Rotational levels of ¹³³Cs²⁸Si up to J = 80

For the ⁴Σ⁻ state of ¹³³Cs²⁸Si, with electron spin ignored, let ρ = r/(3.328 Å) > 0 be the scaled bond length and z = 1 − 1/ρ. At rotational quantum number J, in cm⁻¹,

H_J = 0.06586(−d²/dρ² + J(J + 1)/ρ²) + V, V = 99300z² − 99000z³ − 68000z⁴ + 99000z⁵ + 2600000z⁶.

The constant B = 0.06586 belongs to the reduced mass 23.112 u. V was fitted to CCSD(T)/def2-TZVPP energies from 2.98 to 3.85 Å (rms error 0.3 cm⁻¹ about its unrounded minimum) and made to keep a single well outside that range; the rounded numbers define H_J.

Bound the lowest eigenvalue E(J) for J ≤ 80, and the rotational constant B₀ = 0.06586⟨1/ρ²⟩ of the J = 0 state. All claims are about this model, not about experiment.

Bounds, including the coefficients of linear ones, the range of B₀'s percentage change and any figure marked "at least", are rounded outwards (lower ones down, upper ones up). Gaps and percentages come from the printed numbers.

By Sturm's theorem V ≥ 81500(z − 0.0002)² − 0.02 for all z < 1. The right side is Kratzer's potential, 81500/ρ² − 162967.4/ρ + 81467.38. Its 1/ρ² term joins the centrifugal one, leaving a Coulomb problem at any J. With g = 81500/0.06586 = 1237473.43 and n = ½ + √(g + (J + ½)²),

E(J) ≥ 81500·0.9998²·(1 − g/n²) − 0.02.

At J = 0, n = 1112.917942 and E ≥ 73.1; at J = 80, n = 1115.826714 and E ≥ 496.9. The curve 81000z², also under V and with its own g = 1229881.57, gives a lower bound β on the next level when n is raised by 1.

Trial functions ρ^p exp(−bρ) have rational moments. For J = 0 take p = 1226.75 and b = 1225, so that (2453.5 − k)⟨zᵏ⁺¹⟩ = (3.5 − 2k)⟨zᵏ⟩ + k⟨zᵏ⁻¹⟩ and ⟨z⟩ = 0.00143, ⟨z²⟩ = 0.000408620, ⟨z³⟩ = 1.080×10⁻⁶, ⟨z⁴⟩ = 4.99×10⁻⁷, ⟨z⁵⟩ = 8.47×10⁻¹⁰ and ⟨z⁶⟩ = 1.02×10⁻⁹. The kinetic energy is 0.06586·1225²/2452.5 = 40.2981 and ⟨V⟩ = 40.5759 − 0.1070 − 0.0339 + 0.0001 + 0.0026. The sum ε, rounded up below, is an upper bound, and with the variance σ² Temple's lower bound is ε − σ²/(β − ε).

J | Kratzer's bound | p | b | ε | σ² | β | Temple's bound
0 | 73.1 | 1226.75 | 1225 | 80.736 | 3.95 | 218.6 | 80.707
20 | 100.7 | 1226.1 | 1224 | 108.322 | 3.96 | 246.2 | 108.293
40 | 180.8 | 1225.1 | 1222 | 188.366 | 3.97 | 326.1 | 188.336
60 | 313.0 | 1224.7 | 1220 | 320.611 | 3.95 | 458 | 320.581
80 | 496.9 | 1222 | 1215 | 504.633 | 3.96 | 641.5 | 504.603

At J = 80 the gap between the bounds, relative to the rotational energy 423.9, is 1.8% with Kratzer's curve (200 ms) and 0.0071% with Temple's (60 ms, given β). Mixing in the powers ρ^(p−2) to ρ^(p+2) gives [504.624052, 504.624061], or 2.1×10⁻⁶% (4 ms, given β, p and b), and with ρ^(p−4) to ρ^(p+4) the gap is 2.4×10⁻⁷% (7 ms). Those nine functions give 80.727743 ≤ E(0) ≤ 80.727744, 108.313777 ≤ E(20) ≤ 108.313778, 188.357166 ≤ E(40) ≤ 188.357167, 320.601895 ≤ E(60) ≤ 320.601896 and 504.624058 ≤ E(80) ≤ 504.624059.

H_J is linear in λ = J(J + 1), so E is a minimum of linear functions and concave in λ. It lies above the chord from λ = 0 to 6480, and below the line given by the J = 0 trial function, whose ⟨1/ρ²⟩ is 2450²/(2453.5·2452.5). For all 81 values of J at once,

80.727 + 0.065416λ ≤ E(J) ≤ 80.736 + 0.0656991λ.

At J = 40 (λ = 1640) this reads 188.00924 ≤ E ≤ 188.482524. The chord loses 0.35 there, against 7.6 for Kratzer's curve.

B₀ is the slope at λ = 0, so it lies between the slopes of the chords on either side. The operator is just as well defined for the unphysical λ = ±¼. Thirteen functions give E ≥ 80.7113182665 at λ = −¼, E ≤ 80.7277431183 at 0 and E ≥ 80.7441679644 at ¼, so 0.065699384 ≤ B₀ ≤ 0.065699408. Zero-point motion thus changes the rotational constant of ¹³³Cs²⁸Si by −0.2439% to −0.2438%. Dunham's first-order estimate, with ω = 2√(0.06586·99300) and a₁ = −99000/99300 − 2, is B + 3B²(1 + a₁)/ω = 0.0656993345, too low by at least 4.9×10⁻⁸.

Concavity also makes the rigid rotor E(0) + B₀λ an upper bound. Its certified excess, beside the usual centrifugal estimate (0.06586²/99300)λ², is:

J | excess | estimate
20 | [0.007706, 0.007719] | 0.007705357
40 | [0.117565, 0.117608] | 0.1174849
60 | [0.585592, 0.585683] | 0.585135
80 | [1.83569, 1.83585] | 1.83419

At J = 80 the estimate is too low by at least 0.0015.

Gaps and ratios use the printed bounds unless stated. Intermediate decimals and uncertified values are each rounded from full precision.